Do 3pπ and 4fπ cross in ON¹⁴⁺?

An electron in ℝ³ has H = −½Δ − 8/r_A − 7/r_B in atomic units, with A and B fixed R apart. In ξ = (r_A+r_B)/R and η = (r_B−r_A)/R, the level 3pπ has axial angular momentum m = 1, one node in ξ and no node in η, and 4fπ has m = 1, no node in ξ and 2 nodes in η (the names are those of the united atom). Are their energies E(R) ever equal?

Bounds are rounded outwards (lower ones down, upper ones up). The column "apart by at least" and the percentage come from the printed bounds.

3pπ starts from charge 15's 3p as −25/2 + (280/9)R². At large R, 3pπ becomes A's n = 3 parabolic state with n₁ = 1, n₂ = 0, at −32/9. There it is about −32/9 − 7/R + 63/(16R²).
4fπ starts from charge 15's 4f as −225/32 − (15/16)R². 2pπ, 3dπ and 4fπ never cross, so at large R they end at −8 (n = 2 on A), −49/8 (n = 2 on B) and −32/9 (n = 3 on A), 4fπ with parabolic numbers n₁ = 0, n₂ = 1. There it is about −32/9 − 7/R − 63/(16R²).
These series put 3pπ lower at small R and 4fπ lower at large R.

With E = −2p²/R², 2r_Ar_B(H−E) is the sum of X = −∂(ξ²−1)∂ + 1/(ξ²−1) + p²(ξ²−1) − 15Rξ on ξ > 1 and Y = −∂(1−η²)∂ + 1/(1−η²) + p²(1−η²) − Rη on |η| < 1. 3pπ pairs X's second eigenvalue α with Y's lowest β, and 4fπ the lowest with the third. As α + β grows with p and vanishes at the level, a level is above a trial energy exactly when its α + β > 0 there. On Laguerre and Legendre series, X and Y are diagonal plus a sum of squares. Dropping the squares beyond a cut gives exact floors under α and β, and zeroing the coefficients beyond it gives ceilings.
At R = 1 and p = 2, 3pπ has α ≤ −5.4 and β ≤ 5.1, so α + β ≤ −0.3; 4fπ has α ≥ −13.9 and β ≥ 14.1, so α + β ≥ 0.2. So 3pπ < −2(2/1)² < 4fπ.
At R = 1.5 and p = 2.9, 3pπ has α ≥ −7 and β ≥ 8, so α + β ≥ 1; 4fπ has α ≤ −17.6 and β ≤ 16.7, so α + β ≤ −0.9. So 4fπ < −2(2.9/1.5)² < 3pπ.
Hence they cross between 1 and 1.5. At 1.5, cuts at N Laguerre and L Legendre terms give:
N | L | 4fπ | 3pπ | apart by at least | time
3 | 4 | [−9.95, −7.81] | [−7.12, −7.01] | 0.69 | 10 ms
3 | 6 | [−7.964, −7.934] | [−7.025, −7.019] | 0.909 | 20 ms

Bisecting [1, 1.5], with cuts that enclose each level to 1/30 of their difference before rounding:
R | 3pπ | 4fπ | lower | N, L (each the larger of the two levels')
1.2 | [−7.65, −7.64] | [−7.93, −7.91] | 4fπ | 3, 6
1.1 | [−7.897, −7.895] | [−7.860, −7.859] | 3pπ | 4, 7
1.15 | [−7.77, −7.76] | [−7.89, −7.88] | 4fπ | 3, 7
1.12 | [−7.845, −7.844] | [−7.873, −7.872] | 4fπ | 4, 7
1.11 | [−7.8700, −7.8699] | [−7.8663, −7.8661] | 3pπ | 4, 7
1.115 | [−7.858, −7.856] | [−7.870, −7.869] | 4fπ | 4, 7
1.112 | [−7.8648, −7.8647] | [−7.8675, −7.8674] | 4fπ | 4, 7
A crossing lies in [1.11, 1.112], a range of 0.18%. The product RE falls as R grows, by the virial theorem, so the energy there is between 1.112×(−7.8648)/1.11 ≥ −7.879 and 1.11×(−7.8699)/1.112 ≤ −7.855, using long cuts for 3pπ's floor at 1.112 and its ceiling at 1.11.

There, uncertified, 3pπ has kinetic energy 4.99, ⟨ξ⟩ = 1.92 and ⟨η⟩ = 0.18 in its eigenfunctions of X and Y, and 4fπ has 8.56, 1.76 and −0.02, so the slopes differ by 3.57/1.11 ≈ 3.2. Both have m = 1, yet the non-crossing rule fails, because α is a further conserved quantity: about −5.66 for 3pπ and −14.6 for 4fπ.

Since RE falls, on a stretch [x, y] the difference 3pπ − 4fπ is at least (y × 3pπ's floor at y − x × 4fπ's ceiling at x)/y:
on [2.29, 3], (2.29×7.28 − 3×5.51)/3 ≥ 0.0470;
on [1.99, 2.29], (1.99×7.6 − 2.29×6.1)/2.29 ≥ 0.504;
on [1.78, 1.99], (1.78×7.7 − 1.99×6.4)/1.99 ≥ 0.487;
on [1.52, 1.78], (1.52×7.9 − 1.78×6.6)/1.78 ≥ 0.146;
on [1.5, 1.52], (1.5×7.93 − 1.52×6.99)/1.52 ≥ 0.835.
That excludes a crossing from 1.5 to 3.